Raising a lower bound with many small moment matrices: 6 electrons in 5 orbitals of dimethoxymethane with its C3–O4 bond stretched to 1.90 Å

Dimethoxymethane (C₃H₈O₂, SMILES COCOC, with its heavy atoms numbered from the left), with its C3–O4 bond stretched from 1.38 to 1.90 Å. Bond lengths in Å: C3–H9 1.11. We keep 6 electrons in 5 localized RHF/6-31G* orbitals, and freeze the other 36. Filled in the mean field: 1 = σ(C3–O4), 2 = sp(O4), 3 = σ(C3–H9). Empty: 4 = σ*(C3–H9), 5 = σ*(C3–O4).

Let a_p and b_p remove an up and a down electron from orbital p, and E_pq = a_p†a_q + b_p†b_q. Then H = Σ h_pq E_pq + ½ Σ (pq|rs) (E_pq E_rs − δ_qr E_ps) is defined by these rounded integrals, with h_pq = h_qp and (pq|rs) = (qp|rs) = (rs|pq). Any others are set to zero. That can drop small repulsion integrals, apart from their mean field, which we add to h. With that and the rounding, this H is only a model of the active space. Energies are in millihartree.
h11 = −2902, h22 = −3224, h33 = −2525, h44 = −1635, h55 = −2387, h12 = −254, h13 = −95, h14 = 15, h15 = 248, h23 = 8, h24 = −6, h25 = 104, h34 = −190, h35 = −84, h45 = −114
(11|11) = 625, (11|22) = 554, (11|33) = 333, (11|44) = 330, (11|55) = 548, (22|22) = 888, (22|33) = 218, (22|44) = 221, (22|55) = 468, (33|33) = 708, (33|44) = 638, (33|55) = 414, (44|44) = 627, (44|55) = 411, (55|55) = 570
(12|12) = 52, (13|13) = 12, (14|14) = 12, (15|15) = 177, (24|24) = 2, (25|25) = 42, (34|34) = 157, (35|35) = 26, (45|45) = 24
(11|12) = 51, (11|13) = 23, (11|14) = −13, (11|15) = −89, (11|23) = −3, (11|25) = −41, (11|34) = 64, (11|35) = 30, (11|45) = 23, (22|12) = −4, (22|13) = 7, (22|14) = −26, (22|15) = −199, (22|23) = 2, (22|24) = 19, (22|25) = 12, (22|34) = 28, (22|35) = 19, (22|45) = 24, (33|12) = 10, (33|13) = −4, (33|14) = 30, (33|15) = 105, (33|23) = −3, (33|24) = −9, (33|25) = −24, (33|34) = 12, (33|35) = −5, (44|12) = 10, (44|13) = −5, (44|14) = 26, (44|15) = 103, (44|23) = −2, (44|24) = −8, (44|25) = −23, (44|34) = −7, (44|35) = −5, (44|45) = −4, (55|12) = 30, (55|13) = 18, (55|14) = −7, (55|15) = 6, (55|23) = −3, (55|25) = −34, (55|34) = 99, (55|35) = 19, (55|45) = 7
(12|13) = 2, (12|14) = −2, (12|15) = −12, (12|23) = −2, (12|24) = −5, (12|25) = −45, (12|34) = 3, (13|14) = 6, (13|15) = 7, (13|25) = −3, (13|34) = 16, (13|35) = 17, (13|45) = 12, (14|15) = 17, (14|24) = −2, (14|34) = −9, (14|35) = 10, (14|45) = 12, (15|23) = −2, (15|24) = −7, (15|25) = −2, (15|34) = 39, (15|45) = −13, (23|25) = 2, (23|34) = −3, (23|35) = −2, (24|25) = 5, (25|34) = −7, (25|35) = −2, (34|35) = 6, (34|45) = −5, (35|45) = 21

E₀ is the lowest energy of this finite-basis H for 6 electrons with total spin 0. ⟨H⟩ is linear in the moments γ_pq = ⟨E_pq⟩ and Γ(pq|rs) = ⟨E_pq E_rs⟩ − δ_qr γ_ps, the spin-free one- and two-electron reduced density matrices (RDMs). As H is real, we can take the state to be real, with γ_pq = γ_qp and Γ(pq|rs) = Γ(rs|pq) = Γ(qp|sr). Minimizing ⟨H⟩ over all values of the moments that meet a chosen set of necessary conditions is a semidefinite program, and gives a lower bound (the variational 2-RDM method, or bootstrap).

Our operators are the excitations E_pq, the triplet excitations M_pq = √6 b_p†a_q, the singlet pairs S_pq = b_q a_p + b_p a_q, the triplet pairs T_pq = √6 a_q a_p, the hole pairs S† and T†, and c_p = √2 a_p and c†. The square roots only clear fractions. Averaging a state over all directions of its spin leaves γ and Γ unchanged, so we always do so, for trial states too. Then γ and Γ determine the averages of our operators' products. Normal ordering gives
⟨M_pq†M_rs⟩ = 3δ_pr γ_qs − Γ(qp|rs) − 2Γ(qs|rp)
⟨T_pq†T_rs⟩ = Γ(pr|qs) − Γ(ps|qr)
For holes, add 2δ_pq w_rs + 2δ_rs w_pq − δ_ps w_rq − δ_rq w_ps to each Γ(pq|rs), where w = δ − γ.

The N-representability conditions that we impose are:
- Sum rules, two for the number of electrons and one for the total spin: Σ γ_pp = 6, Σ_r Γ(pq|rr) = 5γ_pq and Σ_r Γ(pr|rq) = −γ_pq.
- Box bounds: 0 ≤ γ_pp ≤ 2, 0 ≤ Γ(pp|qq) ≤ 4, and any other γ is within ±1 and Γ within ±2.
- ⟨A†A⟩ ≥ 0 for each single operator A above.
- The square O†O has ⟨O†O⟩ ≥ 0 for every real combination O of the operators in a chosen basis, so that their moment matrix ⟨A†B⟩ is positive semidefinite. It has a block for each type of operator, and the constant 1 counts as type E. Complete blocks give the P (S, T), Q (S†, T†) and G (E, M) conditions.

This H is small enough to diagonalize, so we do that first. To make a trial state, we take the main kets of the exact lowest state, and optimize and round their amplitudes. This trial state, which we don't normalize, gives an upper bound. In its kets, pq creates the singlet pair a_p†b_q† + a_q†b_p†, and pp creates a_p†b_p†.
ψ = 500|11 22 33⟩ − 100|22 33 55⟩ − 46|11 22 44⟩ + 19|15 22 33⟩ − 18|12 33 55⟩ − 12|11 33 55⟩ − 11|15 22 34⟩ − 10|22 33 45⟩ − 9|11 25 33⟩ + 9|22 44 55⟩ − 7|11 22 55⟩ − 6|14 22 35⟩ − 4|13 22 44⟩ − 4|13 22 55⟩ − 3|11 22 34⟩ − 3|11 22 45⟩ + 3|11 25 34⟩ − 3|22 33 44⟩ + 3|22 34 55⟩ − 2|11 33 45⟩ − 2|12 33 45⟩ + 2|12 44 55⟩ + 2|14 22 55⟩ − 2|15 22 44⟩ + |12 34 55⟩ + |15 24 33⟩
Its energy is U ≈ −10844.051, and its correlation energy, counted from its first ket, is 55. The orbitals hold 1.92, 2.00, 1.98, 0.02 and 0.09 electrons, each rounded separately. By the gap we mean U minus the lower bound, and by a gain or loss a rise or fall of the lower bound. We also solve with complete blocks beforehand, and use that bound and E₀ to judge our progress and decide when to stop.

We start with these operators in the basis:
Complete blocks: E, S, S†, T
The bound is then −10848.14.

Small matrices are cheaper than large ones, so instead of enlarging that basis we now choose small sets of operators of one type, and require each set's own moment matrix to be positive semidefinite. Sets may overlap. A step can start a new set, extend one, or merge two, and its cost is the number of new entries below the diagonal. At each step we look for moves that would rule out the current minimizer, and shortlist them by cheap estimates that use ψ. We try each candidate by solving again, and keep the one that gains most for its cost. Those that we show or work through are picked afterwards: the best of each sort of move, and a random sample of the others. Choices are made before rounding, and ties or very near ties are broken arbitrarily. Gains, losses and computed bounds follow from the rounded gaps, so a very small gain or loss shows as zero. Moments, matrix entries, weights and other diagnostics are each rounded from unrounded values, so they can disagree in the last digits, or show as zero when small. Numbers are computed in floating point unless they are called proved. Proved bounds are rounded outwards, and the windows between them come from the printed numbers, as do percentages. By the minimizer we mean the optimal moments, taken near their analytic centre if they aren't unique.

Step 1, showing only what we keep:
step | gap | choice | cost | gain
1 | 4.09 | start {T15†, T25†} | 1 | 0.29

The dual solution is a certificate: it writes ⟨H⟩ as the bound plus nonnegative terms, such as weighted squares. A term's slack is its value in ψ, so the slacks add up to the gap and show where the bound, or ψ, falls short. In a tight certificate, an operator's square can therefore have a large weight only if the operator nearly annihilates ψ. A certificate's split into squares isn't unique, so squares that we quote in different places can come from different splits.

Step 2. The gap is 3.80. We try 18 candidates, and show 5.
Slack in each block or other part of the certificate, leaving out any that rounds to zero: single operators 0.27, E 1.17, S 0.42, S† 1.64, T 0.21, T† 0.09.
The off-diagonal moments that lower the minimizer's energy most, relative to ψ, are Γ(34|34) = −0.203 (−0.182 in ψ; coefficient 157 in ⟨H⟩, counting every term with this moment), Γ(11|35) = −0.05 (0.00 in ψ; coefficient 60 in ⟨H⟩) and Γ(14|35) = −0.10 (0.00 in ψ; coefficient 20 in ⟨H⟩).
The minimizer has γ44 = 0.0230 (0.0197 in ψ). For A = T34† and B = T14†,
⟨A†A⟩ = 6 − 3γ33 − 3γ44 + Γ(33|44) − Γ(34|43) = 0
⟨A†B⟩ = −3γ13 + Γ(13|44) − Γ(14|43) = −0.0123, ⟨B†B⟩ = 6 − 3γ11 − 3γ44 + Γ(11|44) − Γ(14|41) = 0.22
So O = A + 0.06B has ⟨O†O⟩ = −0.00068, against 0.0025 in ψ.
candidate | a violated O | ⟨O†O⟩ | in ψ | cost | gain
add T12† to {T15†, T25†} | T12† − 0.8 T15† | −0.0030 | 0.0024 | 2 | 0.08
start {M15, M33, M55} | M33 − 0.9 M55 + 0.2 M15 | −0.020 | 0.010 | 3 | 0.33
start {M34, M43} | M34 − 0.1 M43 | −0.0022 | 0.0020 | 1 | 0.03
start {M34, M43, M51} | M34 − 0.1 M43 − 0.05 M51 | −0.015 | 0.010 | 3 | 0.85
start {T14†, T34†} | T34† + 0.06 T14† | −0.00068 | 0.0025 | 1 | 0.04
We start {M34, M43, M51}.

Step 3. The gap is 2.954. We try 18 candidates, and show 6.
Terms with most slack, taking at most one from each block: the square of S35† − 0.73 S15† − 0.57 S33† + 0.48 S11† + … with weight 17 has 0.38; the square of E35 − 0.69 E44 − 0.68 E33 − 0.49 E34 + … with weight 29 has 0.37.
candidate | a violated O | ⟨O†O⟩ | in ψ | cost | gain
add M15 to {M34, M43, M51} | M34 + 0.9 M15 − 0.2 M51 − 0.1 M43 | −0.089 | 0.0078 | 3 | 0.512
start {M33, M51, M55} | M33 − M55 + 0.04 M51 | −0.023 | 0.012 | 3 | 0.285
start {M33, M55} | M33 − 0.7 M55 | −0.012 | 0.012 | 1 | 0.190
start {M34, M43, M55} | M34 − M55 − 0.1 M43 | −0.034 | 0.014 | 3 | 0.116
start {M44, M55} | M44 + 0.7 M55 | −0.0032 | 0.0084 | 1 | 0.015
start {T12†, T25†} | T12† + 0.6 T25† | −0.0010 | 0.00013 | 1 | 0.057
We start {M33, M55}.

Step 4. The gap is 2.764. We try 19 candidates, and show 7.
The minimizer has Γ(33|55) = 0.155 (0.173 in ψ). For A = M33, B = M55 and C = M53,
⟨A†A⟩ = 3γ33 − 3Γ(33|33) = 0.0032
⟨A†B⟩ = −Γ(33|55) − 2Γ(35|53) = 0.0068, ⟨B†B⟩ = 3γ55 − 3Γ(55|55) = 0.014
⟨A†C⟩ = −3Γ(33|35) = 0.078, ⟨B†C⟩ = 3γ35 − 3Γ(35|55) = −0.08, ⟨C†C⟩ = 3γ33 − 2Γ(33|55) − Γ(35|53) = 5.71
So O = A − 0.5B − 0.02C has ⟨O†O⟩ = −0.0025, against 0.011 in ψ.
candidate | a violated O | ⟨O†O⟩ | in ψ | cost | gain
merge {M34, M43, M51} and {M33, M55} | M34 − 0.9 M55 + 0.3 M33 − 0.1 M43 | −0.028 | 0.011 | 6 | 0.195
add M15 to {M34, M43, M51} | M34 + 0.9 M15 − 0.2 M51 − 0.1 M43 | −0.10 | 0.008 | 3 | 0.426
add M55 to {M34, M43, M51} | M34 − 0.9 M55 − 0.1 M43 | −0.025 | 0.012 | 3 | 0.085
add M15 to {M33, M55} | M33 − M55 + 0.2 M15 | −0.010 | 0.011 | 2 | 0.156
add M51 to {M33, M55} | M33 − 0.9 M55 + 0.04 M51 | −0.0055 | 0.011 | 2 | 0.095
add M53 to {M33, M55} | M33 − 0.5 M55 − 0.02 M53 | −0.0025 | 0.011 | 2 | 0.045
start {T12†, T25†} | T12† + 0.6 T25† | −0.00079 | 0.00013 | 1 | 0.035
We add M15 to {M34, M43, M51}.

Step 5. The gap is 2.338. We try 19 candidates, and show 7.
candidate | a violated O | ⟨O†O⟩ | in ψ | cost | gain
merge {M33, M55} and {M15, M34, M43, M51} | M34 − 0.9 M55 + 0.3 M15 − 0.1 M43 − 0.06 M51 | −0.019 | 0.0091 | 8 | 0.199
add M15 to {M33, M55} | M33 − M55 + 0.2 M15 | −0.0084 | 0.011 | 2 | 0.142
add M51 to {M33, M55} | M33 − 0.8 M55 + 0.03 M51 | −0.0045 | 0.0095 | 2 | 0.101
add M55 to {M15, M34, M43, M51} | M34 − 0.7 M55 − 0.1 M43 | −0.013 | 0.0070 | 4 | 0.088
start {M34, M43, M55} | M34 − 0.7 M55 − 0.1 M43 | −0.013 | 0.0070 | 3 | 0.062
start {T12†, T25†} | T12† + 0.6 T25† | −0.0011 | 0.00013 | 1 | 0.068
start {T12†, T34†} | T12† − T34† | −0.0052 | 0.0026 | 1 | 0.004
We add M15 to {M33, M55}.

Step 6. The gap is 2.196. We try 21 candidates, and show 5.
Terms with most slack: the square of E44 + 0.98 E54 + 0.95 E33 − 0.9 + … with weight 20 has 0.5; the square of M33 − 0.83 M55 + 0.17 M15 with weight 29 has 0.27; the square of T34 − 0.14 T14 − 0.14 T35 + 0.09 T15 + … with weight 165 has 0.23.
candidate | a violated O | ⟨O†O⟩ | in ψ | cost | gain
add M35 to {M15, M34, M43, M51} | M34 + 0.3 M35 − 0.1 M43 − 0.02 M51 | −0.0014 | 0.0021 | 4 | 0.054
add T12† to {T15†, T25†} | T12† − 0.6 T15† | −0.0020 | 0.0014 | 2 | 0.043
start {T12†, T25†} | T12† + 0.6 T25† | −0.00091 | 0.00013 | 1 | 0.043
start {T12†, T34†} | T12† − T34† | −0.0024 | 0.0026 | 1 | 0.001
start {T15†, T23†} | T23† + 0.9 T15† | −0.0030 | 0.0038 | 1 | 0.003
We start {T12†, T25†}.

Step 7. The gap is 2.153. We try 19 candidates, and show 8.
Slack by part: single operators 0.04, E 1.01, M 0.37, S 0.22, S† 0.21, T 0.22, T† 0.08.
The minimizer has Γ(24|33) = −0.013 (0.001 in ψ; coefficient −18 in ⟨H⟩) and Γ(23|34) = 0.007 (−0.001 in ψ; coefficient −6 in ⟨H⟩). For A = T34† and B = T23†,
⟨A†A⟩ = 6 − 3γ33 − 3γ44 + Γ(33|44) − Γ(34|43) = 0
⟨A†B⟩ = 3γ24 + Γ(23|34) − Γ(24|33) = 0.0016, ⟨B†B⟩ = 6 − 3γ22 − 3γ33 + Γ(22|33) − Γ(23|32) = 0.0022
So O = A − 0.5B has ⟨O†O⟩ = −0.0011, against 0.0027 in ψ.
candidate | a violated O | ⟨O†O⟩ | in ψ | cost | gain
merge {M15, M34, M43, M51} and {M15, M33, M55} | M34 − 0.7 M55 + 0.4 M33 − 0.1 M43 | −0.0078 | 0.0066 | 6 | 0.056
add M24 to {M15, M34, M43, M51} | M34 + 0.7 M24 − 0.1 M15 − 0.1 M43 | −0.0026 | 0.0024 | 4 | 0.030
add M41 to {M15, M34, M43, M51} | M34 − 0.1 M15 − 0.09 M43 + 0.02 M41 | −0.0013 | 0.0015 | 4 | 0.059
add M55 to {M15, M34, M43, M51} | M34 − 0.6 M55 − 0.1 M43 | −0.0053 | 0.0052 | 4 | 0.036
add M45 to {M15, M33, M55} | M55 − 0.9 M33 − 0.2 M15 + 0.1 M45 | −0.0025 | 0.0078 | 3 | 0.059
add M53 to {M15, M33, M55} | M33 − 0.8 M55 + 0.2 M15 − 0.02 M53 | −0.0025 | 0.012 | 3 | 0.040
start {T23†, T34†} | T34† − 0.5 T23† | −0.0011 | 0.0027 | 1 | 0.007
start {T34†, T45†} | T34† + 0.01 T45† | −0.00088 | 0.0032 | 1 | 0.017
We add M45 to {M15, M33, M55}.

Step 8. The gap is 2.094. We try 22 candidates, and show 6.
candidate | a violated O | ⟨O†O⟩ | in ψ | cost | gain
merge {M15, M34, M43, M51} and {M15, M33, M45, M55} | M34 − 0.7 M55 + 0.3 M33 − 0.1 M43 − 0.03 M45 | −0.0056 | 0.0059 | 9 | 0.073
add M14 to {M15, M34, M43, M51} | M34 − 0.3 M14 − 0.1 M43 − 0.02 M51 | −0.0025 | 0.0024 | 4 | 0.077
add M24 to {M15, M34, M43, M51} | M34 + 0.7 M24 − 0.1 M15 − 0.1 M43 | −0.0023 | 0.0024 | 4 | 0.027
add M31 to {M15, M33, M45, M55} | M33 − M55 + 0.2 M15 − 0.2 M31 − 0.1 M45 | −0.0023 | 0.0089 | 4 | 0.043
add M52 to {M15, M33, M45, M55} | M55 − 0.8 M33 − 0.2 M15 + 0.1 M45 + 0.01 M52 | −0.0010 | 0.0064 | 4 | 0.031
start {T34†, T45†} | T34† + 0.01 T45† | −0.00080 | 0.0032 | 1 | 0.007
We add M14 to {M15, M34, M43, M51}.

Step 9. The gap is 2.017. We try 21 candidates, and show 7.
The minimizer has Γ(11|12) = 0.0043 (0.0034 in ψ; coefficient 102 in ⟨H⟩). For A = M21, B = M11 and C = M55,
⟨A†A⟩ = 3γ11 − 2Γ(11|22) − Γ(12|21) = 0.0083
⟨A†B⟩ = −3Γ(11|12) = −0.0129, ⟨B†B⟩ = 3γ11 − 3Γ(11|11) = 0.0189
⟨A†C⟩ = −Γ(12|55) − 2Γ(15|52) = 0.0045, ⟨B†C⟩ = −Γ(11|55) − 2Γ(15|51) = −0.0133, ⟨C†C⟩ = 3γ55 − 3Γ(55|55) = 0.017
So O = A + 0.9B + 0.4C has ⟨O†O⟩ = −0.0029, against 0.0034 in ψ.
candidate | a violated O | ⟨O†O⟩ | in ψ | cost | gain
add M53 to {M15, M33, M45, M55} | M33 − M55 + 0.2 M15 − 0.1 M45 − 0.02 M53 | −0.0026 | 0.011 | 4 | 0.030
add M25 to {M14, M15, M34, M43, M51} | M25 + 0.9 M15 − 0.14 M51 − 0.02 M43 | −0.0041 | 0.0026 | 5 | 0.033
add T34† to {T15†, T25†} | T34† + 0.8 T25† | −0.0022 | 0.0023 | 2 | 0.007
add T34† to {T12†, T25†} | T12† − T34† | −0.0034 | 0.0026 | 2 | 0.007
start {M11, M21, M44} | M21 − 0.9 M44 + 0.8 M11 | −0.0089 | 0.0079 | 3 | 0.025
start {M11, M21, M55} | M21 + 0.9 M11 + 0.4 M55 | −0.0029 | 0.0034 | 3 | 0.014
start {T12†, T34†} | T12† − T34† | −0.0034 | 0.0026 | 1 | 0.001
We start {M11, M21, M44}.

Step 10. The gap is 1.992. We try 22 candidates, and show 7.
The minimizer has γ44 = 0.0212 (0.0197 in ψ). For A = T34† and B = T45†,
⟨A†A⟩ = 6 − 3γ33 − 3γ44 + Γ(33|44) − Γ(34|43) = 0
⟨A†B⟩ = 3γ35 + Γ(34|45) − Γ(35|44) = −0.062, ⟨B†B⟩ = 6 − 3γ44 − 3γ55 + Γ(44|55) − Γ(45|54) = 5.68
So O = A + 0.01B has ⟨O†O⟩ = −0.00067, against 0.0032 in ψ.
candidate | a violated O | ⟨O†O⟩ | in ψ | cost | gain
merge {M15, M33, M45, M55} and {M14, M15, M34, M43, M51} | M34 − 0.6 M55 − 0.1 M14 − 0.1 M43 + 0.003 M51 | −0.0051 | 0.0051 | 12 | 0.078
add M31 to {M15, M33, M45, M55} | M33 − 0.9 M55 + 0.2 M15 − 0.2 M31 − 0.1 M45 | −0.0012 | 0.0082 | 4 | 0.025
add M43 to {M15, M33, M45, M55} | M33 − 0.9 M55 + 0.2 M15 − 0.1 M45 − 0.01 M43 | −0.00071 | 0.0074 | 4 | 0.019
add T45† to {T12†, T25†} | T12† + 0.007 T45† | −0.00015 | 0.00014 | 2 | 0.017
start {M33, M35, M44} | M33 + 0.9 M44 − 0.2 M35 | −0.0014 | 0.0062 | 3 | 0.006
start {T23†, T34†} | T34† − 0.5 T23† | −0.00079 | 0.0027 | 1 | 0.004
start {T34†, T45†} | T34† + 0.01 T45† | −0.00067 | 0.0032 | 1 | 0.006
We add T45† to {T12†, T25†}.

Step 11. The gap is 1.975. We try 21 candidates, and show 5.
candidate | a violated O | ⟨O†O⟩ | in ψ | cost | gain
merge {M15, M33, M45, M55} and {M11, M21, M44} | M44 + 0.7 M33 − 0.1 M11 − 0.1 M21 − 0.1 M45 | −0.0028 | 0.0042 | 12 | 0.033
merge {M15, M33, M45, M55} and {M14, M15, M34, M43, M51} | M34 − 0.6 M55 − 0.1 M14 − 0.1 M43 + 0.003 M51 | −0.0050 | 0.0051 | 12 | 0.078
add M53 to {M15, M33, M45, M55} | M33 − M55 + 0.2 M15 − 0.1 M45 − 0.02 M53 | −0.0025 | 0.011 | 4 | 0.028
start {T14†, T15†, T23†} | T15† + 0.7 T23† + 0.1 T14† | −0.0033 | 0.0017 | 3 | 0.007
start {T34†, T45†} | T34† + 0.01 T45† | −0.00067 | 0.0032 | 1 | 0.006
We add M53 to {M15, M33, M45, M55}.

Step 12, showing only what we keep:
step | gap | choice | cost | gain
12 | 1.947 | add M35 to {M14, M15, M34, M43, M51} | 5 | 0.039

We stop here, because the gap meets our target of 1.918. We did try 22 more candidates, which would have gained up to 0.056, but we leave them out. We end with 5 sets and 32 entries, for which the bound is −10845.959 and the gap is 1.908:
set | loss if removed
M11, M21, M44 | 0.030
M15, M33, M45, M53, M55 | 0.313
M14, M15, M34, M35, M43, M51 | 1.37
T15†, T25† | 0.047
T12†, T25†, T45† | 0.063
Merging all the sets of each type would take 84 entries and leave a gap of 1.728.

Completing every block, which gives all of P, Q and G, would leave a gap of 1.480. Adding the T1 and T2 conditions as well, ⟨O†O + OO†⟩ ≥ 0 for every cubic O, would leave 0.200.

The sum-of-squares certificate for the conditions that we chose, rounded to rational numbers and verified in exact arithmetic, proves E₀ ≥ −10845.960. These are some of its main squares:
weight | operator | slack
402 | E34 − 0.14 E44 + 0.12 E55 + 0.11 E15 + … | 0.18
199 | E15 + 0.81 E33 + 0.79 E44 − 1.93 + … | 0.20
86 | M34 − 0.1 M14 − 0.1 M43 + 0.1 M35 + … | 0.10
73 | S55 + 0.22 S34 + 0.2 S15 + 0.2 S11 + … | 0.08
65 | S33† − 0.19 S24† + 0.17 S15† + 0.12 S11† + … | 0.05
60 | E44 + 0.97 E33 − 0.6 E31 − 1.41 + … | 0.42
Since E34 puts an electron into the nearly full σ(C3–H9), it nearly annihilates ψ, and its square averages to only 0.019 there.
The sum E33 + E44 counts the electrons in σ(C3–H9) and σ*(C3–H9) together, and that number fluctuates much less than its parts: its variance is 0.0021 in ψ, against 0.036 for E33 alone.
To see why M34 and M43 go together, note that M34|11 22 44⟩ = −M43|11 22 33⟩. These kets have amplitudes −46 and 500 in ψ, so they cancel in M34 − 0.092 M43. Its square averages to 0.0016 in ψ, against 0.052 for M34 alone.

With the trial state, we have proved −10845.960 ≤ E₀ ≤ −10844.051, a window of 1.909, or 3.5% of ψ's correlation energy. Our earlier diagonalization gave E₀ ≈ −10844.250, so the lower bound is off by 1.710 and the upper by 0.199.